An off-centre donor in a parabolic well and a perpendicular magnetic field

The confinement has ω_z = 0.5, and B = 3 lies along z. In effective atomic units and without spin, H = ½(p + A)² + 0.125(z − 1)² − 1/r, with A = (−1.5y, 1.5x, 0). Enclose E, the lowest level with L_z = m = −3, in the 3D continuum.

Bounds, including intermediate ones, are rounded outwards (lower ones down, upper ones up). Gaps and percentages come from the printed numbers.

In this sector H = H₀ − 1/r with H₀ = ½p² + 1.125ρ² + 0.125z² − 0.25z − 4.375, where ρ² = x² + y². Its transverse frequency is 1.5. Its spectrum in the sector starts at E₀ = 4·1.5 + 0.5·0.5 − 4.5 = 1.75.

Dropping the harmonic terms leaves the Coulomb level n = 4, so E ≥ −1/32 − 4.5. By the diamagnetic inequality, 0.27(p + A)² − 1/r ≥ −0.5/0.54. The rest of H is at least 0.8595, so E ≥ −0.0665. The tangent 1.125ρ² ≥ 4.4237 − 4.34875/ρ² turns |m| = 3 into 0.55 and n into 1.55, so dropping the well in z, E ≥ −0.2845. Giving 0.0485p² to the attraction puts its level n = 4 at −0.03125/0.097. Then H₀ − 0.0485p² starts at 6.25·√0.903 − 4.5 ≥ 1.4391. Together, E ≥ 1.1169. From above, the trial function r³ e^(−λr) with nℓ = 4f has ⟨H⟩ = 0.5λ² − 0.25λ − 4.375 + 22.8125/λ², and λ = 2.7 gives E ≤ 1.7243.

To prove E ≥ ε, show that H − ε has no negative eigenvalue. For a share t of the kinetic energy, write H − ε = [t(p² + λ²)/2 − 1/r] + W. The bracket is diagonal in the Sturmians, which are Coulomb functions with the common exponent λ and ⟨1/r⟩ = 1. Its entries are tλn − 1, with n = radial nodes + ℓ + 1, so only the first few are negative. If W ≥ 0, then W ≥ WP(PWP)⁻¹PW for any projector P (Aronszajn), and with P on a few Sturmians that leaves a finite matrix. For one function φ, with w = ⟨s, Wφ⟩ on each Sturmian s, the determinant changes sign, so that one negative eigenvalue is lifted, if ⟨φ, Wφ⟩ + Σw²/(tλn − 1) < 0. Sturmians left out of a table have w = 0.

Take t = 0.078, λ = 3 and ε = 1.15. Then H₀ − 0.039p² starts at 6.25·√0.922 − 4.5 ≥ 1.5013. That is at least ε + tλ²/2 = 1.501, so W ≥ 0. For the single Sturmian φ with nℓ = 4f,
  Wφ = [11.064/r − 10.025 + 1.125ρ² + 0.125z² − 0.25z]φ.
The table has each operator's element between s and φ at λ = 1. By scaling, w is their sum with the weights −10.025/3 ≈ −3.3417, 1.125/3³ ≈ 0.041667, 0.125/3³ ≈ 0.0046296 and −0.25/3² ≈ −0.027778, plus 11.064 for s = φ.
s (nℓ) | overlap | ρ² | z² | z | w | tλn − 1 | w²/(tλn − 1)
4f | 4 | 80 | 10 | 0 | 1.077 | −0.064 | −18.12
5f | −√2 | −60√2 | −15√2/2 | 0 | 1.141 | 0.17 | 7.658
5g | 0 | 0 | 0 | 5√2 | −0.1964 | 0.17 | 0.2269
6f | 0 | 40 | 5 | 0 | 1.690 | 0.404 | 7.070
6g | 0 | 0 | 0 | −√5 | 0.06211 | 0.404 | 0.0095
6h | 0 | −8√5 | 8√5 | 0 | −0.6625 | 0.404 | 1.086
7f | 0 | −4√30/3 | −√30/6 | 0 | −0.3085 | 0.638 | 0.1492
7h | 0 | 4√15/3 | −4√15/3 | 0 | 0.1913 | 0.638 | 0.05736
The last column and ⟨φ, Wφ⟩ = 1.077 add up to −0.79 < 0. That lifts the bracket's only negative entry, so E ≥ 1.15.

Now P takes all Sturmians with n ≤ N. The upper bound is Rayleigh–Ritz's in the same shells, with its own λ, and both are checked in interval arithmetic.
N | functions | λ | t | lower | upper | gap/binding | seconds, given λ
4 | 1 | 2.8 | 0.084 | 1.149 | 1.73 | 1.1 | 0.03
5 | 3 | 3.5 | 0.0632 | 1.158 | 1.48 | 0.59 | 0.03
6 | 6 | 3 | 0.0746 | 1.175 | 1.33 | 0.28 | 0.03
8 | 15 | 4 | 0.0502 | 1.189 | 1.236 | 0.085 | 0.03
10 | 28 | 4 | 0.0495 | 1.1973 | 1.2091 | 0.021 | 0.04
13 | 55 | 4 | 0.04926 | 1.20001 | 1.20089 | 0.0016 | 0.07
17 | 105 | 5 | 0.03512 | 1.200139 | 1.200187 | 8.7e-5 | 0.1
23 | 210 | 6 | 0.026 | 1.2001658 | 1.20016780 | 3.6e-6 | 0.5
31 | 406 | 6 | 0.026 | 1.20016775122 | 1.20016775158 | 6.5e-10 | 0.5
λ and t are only roughly tuned in each row, so a row can do worse than an earlier bound. The binding energy obeys 0.54983224842 ≤ E₀ − E ≤ 0.54983224878, and relative gaps use its lower end. The earlier lower bounds fall short of the best upper one by 1040% (free atom), 230% (diamagnetic inequality), 270% (tangent), 15% (shared kinetic energy) and 9.1% (one-function projection).

Keeping only the lowest angular momenta, at N = 17 and the same λ, with t searched afresh:
max ℓ | its weight in ψ at N = 31 (uncertified) | lower | upper
3 | 0.7549 | 1.122 | 1.41
4 | 0.0871 | 1.169 | 1.39
5 | 0.1061 | 1.1927 | 1.267
6 | 0.0253 | 1.1943 | 1.248
7 | 0.0174 | 1.1986 | 1.221

The best Ritz function's moments (uncertified), with the first trial's in brackets, are ⟨1/r⟩ ≈ 0.572 (0.675), ⟨ρ²⟩ ≈ 2.57 (2.74), ⟨z²⟩ ≈ 1.31 (0.343) and ⟨z⟩ ≈ 0.672 (0).

Varying the offset, which leaves E₀ the same:
offset | binding at least | at most
0.1 | 0.59220 | 0.59223
0.6 | 0.57681 | 0.57685
1 | 0.54983 | 0.54984
1.3 | 0.52242 | 0.52243

The sector's lowest level of H + gz is concave in g, and its slope is the mean ⟨z⟩. So the chords between lower bounds at ±g and E ≤ 1.20016775158 enclose that mean.
g | lower at g | lower at −g | mean ≥ | ≤
0.07 | 1.24020110027 | 1.14578292273 | 0.57 | 0.78
0.007 | 1.20480089931 | 1.19539131485 | 0.661 | 0.683
0.0008 | 1.20070448764 | 1.19962914330 | 0.6709 | 0.6733